Is there a gap in a qubit chain with the move 011 ↔ 101?

Each site of an infinite chain has the states |0⟩, |1⟩, and H = Σhᵢ, where hᵢ acts on 3 consecutive sites as P₁ + 2P₂, with orthogonal projectors on
P₁: |011⟩ − 3|101⟩
P₂: the span of |001⟩, |010⟩, |110⟩
Bound Δ, the infimum of the positive spectrum over all finite defects and domain walls between zero-energy states.

All bounds are rounded outwards (lower ones down, upper ones up). The percentage width comes from the printed bounds, as does the percentage after “at least”, which is rounded down.

The moves conserve the count N(1). Up to period 3, the repeating patterns on which no term acts are 0 and 1.

Upper bounds. H maps a finite defect in such patterns only to other shapes and positions of it, and any positive level among these is at least Δ (z is the Bloch phase per step, tried at ±1). A search of hundreds of defects for low levels gave these examples:
- …000 11 000… and …000 101 000… form a closed class, which stays in place. On it 10H = [[41,−3], [−3,69]]. Here the lowest level is (55 − √205)/10 ≤ 4.069.
- …111 0 111… only hops, in steps of 1. On it 10H = 30 − 3z − 3z⁻¹. At z = 1 this is 12/5.
- …111 000… cannot move. On it H = 2.

On 4 sites, h₁+h₂ splits the strings on which it acts into connected classes:
0001 (and 4 more with this spectrum): 2
0010: 4
0011 0101 (and 1 more with this spectrum): [[21,−3], [−3,29]]/10, eigenvalues 2, 3
0111 1011 1101: [[1,−3,0], [−3,10,−3], [0,−3,29]]/10, characteristic polynomial 100x³ − 400x² + 311x − 2, eigenvalues 0.00648, 1.05, 2.95

On 5 sites, h₁+h₂+h₃ has these classes:
00001 (and 5 more with this spectrum): 2
00010 (and 4 more with this spectrum): 4
00011 00101: [[21,−3], [−3,49]]/10, characteristic polynomial 5x² − 35x + 51, eigenvalues (35 − √205)/10, (35 + √205)/10
00110 01010: [[41,−3], [−3,49]]/10, eigenvalues 4, 5
00111 01011 01101 10011 10101: [[21,−3,0,0,0], [−3,30,−3,0,0], [0,−3,30,0,−3], [0,0,0,21,−3], [0,0,−3,−3,38]]/10, eigenvalues 2, 2.05, 2.72, 3.28, …
01100 10100: [[21,−3], [−3,29]]/10, eigenvalues 2, 3
01110 10110 11010: [[21,−3,0], [−3,30,−3], [0,−3,49]]/10, characteristic polynomial 100x³ − 1000x² + 3111x − 3024, eigenvalues 2.01, 3.05, 4.95
01111 10111 11011 11101: [[1,−3,0,0], [−3,10,−3,0], [0,−3,30,−3], [0,0,−3,29]]/10, characteristic polynomial 50x⁴ − 350x³ + 751x² − 463x + 3, eigenvalues 0.00655, 1.05, 2.67, 3.28

A short certificate, checked exactly, is M = {h₂,h₃} + {h₁,h₃} + ΣᵢΣ_P aᵢ(P) g(P) Pᵢ ≥ 0, where h = Σg(P) P:
projector | g | a₁, a₂, a₃ | g − Σa
P₁ | 1 | 0.02, 0.4, −1.37 | 1.95
P₂ | 2 | 0.01, 0.03, 0.01 | 1.95
The anticommutators have total weight 1 at each distance up to 2, as in H², and farther terms commute and have products ≥ 0. So the translates of M add up to at most H² − 1.95H, and Δ ≥ 1.95.

Lower bounds. Let εₘ be the least nonzero level of m consecutive terms with open ends. Terms more than 2 apart commute, so their products are ≥ 0, and ‖h‖ ≤ 2. Squaring the block and adding its translates, as Knabe did, then gives Δ ≥ (mεₘ − 2² × 2)/(m − 2), which no length below makes positive. More flexibly, a semidefinite program makes Σᵢⱼhᵢhⱼ/(m − |i − j|) − γΣhᵢ/m + Y⊗1 − 1⊗Y ≥ 0 on the block, where Y acts on the excited states of m − 1 terms, within each class of strings that they connect. Over all translates Y cancels and only distant products are missing, so H² ≥ γH and Δ ≥ γ.
m | largest matrix | εₘ ≥ | in the class of | unknowns in Y | γ | seconds
3 | 5 | 0.00654 | 01111 | 18 | 1.99999 | 0.07
4 | 9 | 0.00654 | 011111 | – | not run | 0.01
5 | 14 | 0.00654 | 0111111 | – | not run | 0.03
6 | 28 | 0.00654 | 01111111 | – | not run | 0.06
7 | 48 | 0.00654 | 011111111 | – | not run | 0.1
8 | 90 | 0.00654 | 0111111111 | – | not run | 0.2
9 | 165 | 0.00654 | 01111111111 | – | not run | 0.3

What mattered at m = 3. Each version of that inequality is limited by a worst block state (uncertified), whose products at distance 0, 1, … add up to about the best γ, in units of its energy. With Y = 0 it has 37, 63, <1% of its energy on successive terms, whereas Y forces equal shares.
version | % of its energy in the leading parts of h | products by distance | γ
Y = 0 | P₁: 67, P₂: 33 | 1.327, −1.999, 0.079 | none
full | P₂: 100 | 2.000, ≈0, ≈0 | 1.99999

So 1.99999 ≤ Δ ≤ 2, a width of under 0.001% of the upper bound. The level ε₉ ≤ 0.00655, with 33, 66, 1, ≈0, ≈0, ≈0, ≈0, ≈0, ≈0% of its energy on successive terms, lies at least 99% below Δ: the ends put it inside the bulk gap.